Five electrons on a sphere

Five electrons move on a continuous sphere of radius R = 1.5 bohr. In units of R and ħ²/mR², and with angular momenta l, H = Σ½lᵢ² + ΣV over ten pairs, with V = 1.5/r along the chord r. E is the lowest level of symmetry ²Pᵉ.

Bounds are rounded outwards (lower ones down, upper ones up); a tiny safety margin can shift even round values. Gaps come from the printed numbers.

Shells l = 0, 1, 2, 3, … have energies 0, 1, 3, 6, … This symmetry first occurs in the configuration sp⁴, and has 1, 2, 2, 8, 3, 4, 9, … multiplets at kinetic energies 4, 5, 7, 8, 9, 10, 11, … So r ≤ 2 gives E ≥ 4 + 10 × 0.75 = 11.5.

In Legendre polynomials 1/r = ΣPₖ and r = 4/3 − (4/5)P₁ − (4/21)P₂ − … By exchange symmetry and angular momentum J, that state and the first of some other symmetries have these numbers of pairs.
pair | J | ⟨1/r⟩ = ⟨P₀⟩ + ⟨P₁⟩ + … | ⟨r⟩ | ²Pᵉ | ⁴Pᵉ | ²Sᵉ | ²Dᵉ
sp, antisymmetric | 1 | 1 − 1/3 = 2/3 | 8/5 | 2 | 7/2 | 3 | 3
sp, symmetric | 1 | 1 + 1/3 = 4/3 | 16/15 | 2 | 1/2 | 1 | 1
p², antisymmetric | 1 | 1 + 0 − 1/5 = 4/5 | 48/35 | 4 | 4 | 3 | 3
p², symmetric | 0 | 1 + 0 + 2/5 = 7/5 | 44/35 | 1/3 | 1/3 | 4/3 | 1/3
p², symmetric | 2 | 1 + 0 + 1/25 = 26/25 | 232/175 | 5/3 | 5/3 | 5/3 | 8/3
For ²Pᵉ, first order is 4 + 1.5 × (1.3333 + 2.6667 + 3.2000 + 0.4667 + 1.7333), so E ≤ 18.101. Bazley's V ≥ Π(ΠV⁻¹Π)⁻¹Π, with Π projecting on this configuration, puts 1/⟨r⟩ for ⟨1/r⟩, giving 4 + 1.5 × (1.2500 + 1.8750 + 2.9167 + 0.2652 + 1.2572) ≈ 15.346, but the untouched levels start at 5, so only that much is proved.

Projecting V + c on all products under a kinetic cut leaves the others above cut − 10c. For example 1/(V + 0.2) ≈ 0.742 − 0.394P₁ − 0.121P₂ − 0.0582P₃ − … Against Rayleigh–Ritz there, relative to the Coulomb shift 12.6:
cut | multiplets | c | lower | upper | gap | time
8 | 5 | 0 | 8.000 | 17.111 | 72% | 60 ms
9 | 13 | 0 | 9.000 | 16.883 | 63% | 0.099 s
12 | 29 | 0 | 12.000 | 16.770 | 38% | 0.21 s
16 | 81 | 0 | 16.000 | 16.655 | 5.2% | 0.75 s
19 | 176 | 0.2 | 16.349 | 16.635 | 2.3% | 2.5 s
At the last cut c = 0 would give 16.335. Altogether 16.349 ≤ E ≤ 16.635. In the trial state's main configurations, the projected (and trial) state has weight 0.394 (0.481) in s²p²d, 0.529 (0.398) in sp⁴, 0.036 (0.050) in p⁴d, 0.025 (0.041) in sp²d² and 0.003 (0.008) in p³df, and its pairs average P₁ ≈ −0.128 (−0.143), P₂ ≈ −0.076 (−0.083) and P₃ ≈ 0.002 (−0.004).

The same method encloses those other symmetries' lowest levels.
symmetry | first in | first order | lowest level | against E
⁴Pᵉ | sp⁴ | 4 + 1.5 × (2.3333 + 0.6667 + 3.2000 + 0.4667 + 1.7333) ≈ 16.600 | [15.63, 15.86] | 0.489 to 1.005 below
²Sᵉ | sp⁴ | 4 + 1.5 × (2.0000 + 1.3333 + 2.4000 + 1.8667 + 1.7333) ≈ 18.000 | [16.00, 16.92] | order undecided
²Dᵉ | sp⁴ | 4 + 1.5 × (2.0000 + 1.3333 + 2.4000 + 0.4667 + 2.7733) ≈ 17.460 | [15.98, 16.30] | 0.049 to 0.655 below